Exactly solvable pieces for the spin-1/2 Heisenberg model on a bond-depleted body-centred cubic lattice, J = (1/4, 1)

Spins 1/2 sit on an infinite body-centred cubic lattice with 1/4 of its bonds removed. Its 3D cell has four sites (A1, A2, B1, B2), and B1(0,−1,0) is B1 shifted by (0,−1,0) cells. Each cell's twelve bonds form two symmetry classes:
class 1, J₁ = 1/4: A1–B1, A1–B1(0,−1,0), A1–B1(0,0,1), A1–B1(−1,−1,0), A2–B2, A2–B2(0,1,0), A2–B2(0,0,−1), A2–B2(1,1,0) (making separate nets)
class 2, J₂ = 1: A1–A2, A1–A2(1,0,0), A1–A2(0,−1,0), A1–A2(0,−1,−1) (making a connected net)
H = Σ J Sᵢ·Sⱼ counts each bond once, with ħ = 1. Bound the ground-state energy per site, e.

Decimal bounds are rounded outwards (lower ones down, upper ones up). Gaps and percentages come from the printed numbers.

Let cₖ be the mean of ⟨S·S⟩ over class k. The classes have 2 and 1 bonds per site, so e = (1/2)c₁ + c₂. An operator inequality on a small piece, averaged over its symmetry copies, constrains c₁ and c₂ in any state. Minimizing e under such constraints gives a lower bound. A piece's sites are numbered as listed, and a sum of spins shares its letter with its quantum number.

Single bonds allow −3/4 ≤ c₁, c₂ ≤ 1/4, so e ≥ −9/8, with the optimum c = (−3/4, −3/4).

Stars.
(a) On the four-arm star {A1, A2, A2(1,0,0), A2(0,−1,0), A2(0,−1,−1)}, K = S₂+S₃+S₄+S₅ and T = S₁+K give S₁·K = (1/2)T(T+1) − (1/2)K(K+1) − 3/8, with minimum −3/2 at (K, T) = (2, 3/2) (next −1 at (1, 1/2), then 0 at (0, 1/2)). Its four bonds of class 2 give 4c₂ ≥ −3/2, which the last optimum's −3 violates.
(b) On the eight-arm star {A1, A2, B1, A2(1,0,0), A2(0,−1,0), B1(0,−1,0), B1(0,0,1), A2(0,−1,−1), B1(−1,−1,0)}, K = S₂+…+S₉ and T = S₁+K give S₁·K = (1/2)T(T+1) − (1/2)K(K+1) − 3/8, with minimum −5/2 at (K, T) = (4, 7/2) (next −2 at (3, 5/2), then −3/2 at (2, 3/2)). Its bonds 1–3, 1–6, 1–7, 1–9 (class 1) and 1–2, 1–4, 1–5, 1–8 (class 2) give 4c₁ + 4c₂ ≥ −5/2, which the last optimum's −6 violates.
By (a) and (b), e = (1/8)(4c₂) + (1/8)(4c₁ + 4c₂) ≥ −3/16 − 5/16 = −1/2, now at c = (−1/4, −3/8).

Complete multipartite pieces.
(c) On the square {A1, B2, A2, A2(0,−1,0)} (opposite corners first), K = S₁+S₂, L = S₃+S₄ and T = K+L give K·L = (1/2)T(T+1) − (1/2)L(L+1) − (1/2)K(K+1), with minimum −2 at (K, L, T) = (1, 1, 0) (next −1 at (1, 1, 1)). Its bonds 2–3, 2–4 (class 1) and 1–3, 1–4 (class 2) give 2c₁ + 2c₂ ≥ −2, which the last optimum's −5/4 satisfies.
They gain nothing, as c = (−1/4, −3/8) still satisfies the one inequality kept for these pieces.

Trial states give upper bounds.
Put A2 and B1 down and A1 and B2 up in every cell. Then 8 of 8 and 4 of 4 bonds are antiparallel, so c = (−1/4, −1/4) and e ≤ −3/8 = −0.375.
On each antiparallel bond of class 2, with i up and j down, now apply exp(−2iθ SˣᵢSʸⱼ), and write s = sin θ, u = cos θ. These gates commute, and a partner of spin S shortens a site's mean spin by u^(2S). Summing 2S over a site's partners gives m = 4 (A1, A2) and 0 (B1, B2). With g = uᵐ⁻¹, a gated bond's ⟨S·S⟩ is multiplied by gᵢgⱼ + s(gᵢ + gⱼ), and any other's by u^(2S) for each partner that its ends don't share:
  c₁ = −(1/4)u⁴
  c₂ = −(1/4)u⁶ − (1/2)su³
At s = 0.22, c ≈ (−0.2264, −0.3175) and e ≤ −0.4307.

Each row keeps the pieces above it, except in the last column. Gaps run from the exact fractions above to the −0.4307 of the gated state, relative to its magnitude.
pieces added | inequalities kept for these pieces (the strongest for each left side) | e ≥ | gap | e ≥ from these and single bonds
single bonds | 4 | −1.1250 | 161% | −1.1250
stars | 7 | −0.5000 | 16% | −0.5000
complete multipartite pieces | 1 | −0.5000 | 16% | −0.8750
The last column also rests on:
  for complete multipartite pieces, e = (1/2)c₂ + (1/4)(2c₁ + 2c₂) ≥ −3/8 − 1/2 = −7/8
Of the inequalities kept in all rows together, five aren't printed above, as no bound in the table needs them.

So −0.5000 ≤ e ≤ −0.4307. The gated state leaves slack 0.2300 in (a) and 0.3244 in (b). Multiplied by 1/8 and 1/8, that is 41% and 59% of the gap of 0.0693. With e ≤ −0.4307, the inequalities above force −0.389 ≤ c₁ ≤ −0.111; −0.375 ≤ c₂ ≤ −0.236.

Varying J₁ alone also uses:
  4c₁ ≥ −3/2, from equal weights on the four-arm star {A1, B1, B1(0,−1,0), B1(0,0,1), B1(−1,−1,0)}
The bound is then a broken line:
J₁ | optimal c | e ≥
0 to 1/2 | (−1/4, −3/8) | −3/8 − (1/2)J₁
1/2 to 2 | (−3/8, −1/4) | −1/4 − (3/4)J₁